The Ising ferromagnet in a field on a three-dimensional net with coordination 4 and 7, from its Lee–Yang zeros

The infinite net has sites A, B and C in each cell (r₁,r₂,r₃). The bonds are A–A(1,0,0), A–B, A–B(0,1,0), A–C(1,0,0), A–C(0,0,−1), A–C(0,1,−1), B–C, B–C(0,−1,0), C–C(1,0,0) and their translates, where a bare letter means cell 0. Relative to all spins up, each bond of unlike spins has weight u = e^(−2βJ) = 2/3, and each down spin z = e^(−2βh) = 1/3. Bound p = lim (ln Z)/N per site.

Bounds are rounded outwards (lower ones down, upper ones up), and the table's gaps come from the printed numbers.

By Lee and Yang all zeros lie at z = e^(iθ), so p is the mean of g(x) = ½ ln(4/9 + (1/3)x) over x = 2 − 2cos θ in [0, 4], and g's derivatives alternate in sign. The cluster expansion p = Σ bₖzᵏ gives cₖ = ⟨cos kθ⟩ = −k bₖ, and then ⟨x⟩ = 2 − 2c₁, ⟨x²⟩ = 6 − 8c₁ + 2c₂, and so on.

A cell has one site of coordination 4 and two sites of coordination 7, nine bonds, no triangles and ten four-rings. Expanding the density of down spins on Weitz's tree of self-avoiding walks gives, per cell of three sites:
3b₁ = u⁴ + 2u⁷, so c₁ = −688/6561
3b₂ = −(1/2)u⁸ + 4u⁹ − 4u¹¹ + 5u¹² − 6u¹⁴, so c₂ ≈ −0.03752
3b₃ = 2u¹¹ + (1/3)u¹² − 8u¹³ + 26u¹⁴ + 6u¹⁵ − 56u¹⁶ + 20u¹⁷ + 30u¹⁸ − 50u¹⁹ + (92/3)u²¹, so c₃ ≈ −0.02629
3b₄ = u¹⁴ − 4u¹⁵ + (151/4)u¹⁶ + 18u¹⁷ − 158u¹⁸ + 152u¹⁹ + 205u²⁰ − 588u²¹ + 5u²² + 676u²³ − (729/2)u²⁴ − 254u²⁵ + 468u²⁶ − 195u²⁸, so c₄ ≈ −0.01962
3b₅ = 2u¹⁷ + 22u¹⁸ + 32u¹⁹ − (929/5)u²⁰ + 378u²¹ + 572u²² − 2320u²³ + 363u²⁴ + 4466u²⁵ − 5096u²⁶ − 3226u²⁷ + 9894u²⁸ − 1414u²⁹ − 7858u³⁰ + 5106u³¹ + 2289u³² − 4424u³³ + (7002/5)u³⁵, so c₅ ≈ −0.01555
The next cₖ are about −0.0129, −0.0110.

For k = 0, 1, …, the moments mₖ = ⟨xᵏ⟩ begin 1, 14498/6561, then about 6.76386, 22.7482, 80.0248, 289.042. The means of (4 − x)xᵏ begin 11746/6561, then about 2.07504, 4.30723, 10.9680, 31.0573. These means, and the rules and series below, use the unrounded cₖ.

A Gauss, Radau or Lobatto rule replaces the spectrum by a few weighted nodes with the same moments up to order K, fixing none, one or both ends of x's range as nodes. The others are the roots of a polynomial that is orthogonal under the weight which vanishes at those ends. The rule integrates a Hermite interpolant of g, whose remainder has one sign, so rules with a node at 0 give lower bounds and the others upper bounds.
K = 1: Lobatto gives 0.4476 g(0) + 0.5524 g(4) ≈ −0.1815 + 0.1589, so p ≥ −0.023.
   Gauss gives g(2.210), so p ≤ 0.084.
K = 2: Radau gives 0.2781 g(0) + 0.7219 g(3.061) ≈ −0.113 + 0.138, so p ≥ 0.025.
   Radau gives 0.6302 g(1.159) + 0.3698 g(4) ≈ −0.058 + 0.106, so p ≤ 0.048.
K = 3: Lobatto gives 0.197653 g(0) + 0.519505 g(2.0757) + 0.282842 g(4) ≈ −0.08014 + 0.03320 + 0.08137, so p ≥ 0.0344.
   Gauss, from the roots of x² − 4.14781x + 2.40167, gives 0.45073 g(0.69571) + 0.5493 g(3.452) ≈ −0.08813 + 0.12825, so p ≤ 0.0402.
K = 4: Radau, from the roots of x² − 5.08407x + 5.26749, gives 0.1513 g(0) + 0.40042 g(1.4491) + 0.44828 g(3.6349) ≈ −0.06135 − 0.01507 + 0.11307, so p ≥ 0.0366.
   Radau, from the roots of x² − 3.141554x + 1.235350, gives 0.346740 g(0.460826) + 0.42683 g(2.6807) + 0.22643 g(4) ≈ −0.08913 + 0.06214 + 0.06514, so p ≤ 0.0382.

Gaps are relative to the last row's midpoint, p ≈ 0.0374.
K | p ≥ | p ≤ | gap/p
5 | 0.03722 | 0.03765 | 1.1%
6 | 0.03737 | 0.03750 | 0.35%
7 | 0.037422 | 0.037457 | 0.094%
These rules and 7 exact moments took 1 s. Up to K = 1 the lower rules don't beat the trivial p ≥ 0. The cluster expansion begins with about 0.03495 + 0.002084 + 0.0003245 + 6.055×10⁻⁵ ≈ 0.03742. Over a range of z, until the bounds grow wide, K = 7 gives:
z | p ≥ | p ≤
1/10 | 0.010683 | 0.010684
1/4 | 0.027545 | 0.027550
1/3 | 0.037422 | 0.037457
1/2 | 0.05823 | 0.05908
3/4 | 0.084 | 0.105

The magnetization is M = ⟨(8/9)/(4/9 + (1/3)x)⟩. That function's derivatives have the opposite signs, so the K = 7 rules swap sides and give 0.91888 ≤ M ≤ 0.91943. Using only |cₖ| ≤ 1 beyond order 7 would leave a gap of 5.4×10⁻⁵ in p, 1.5 times the one in the row K = 7.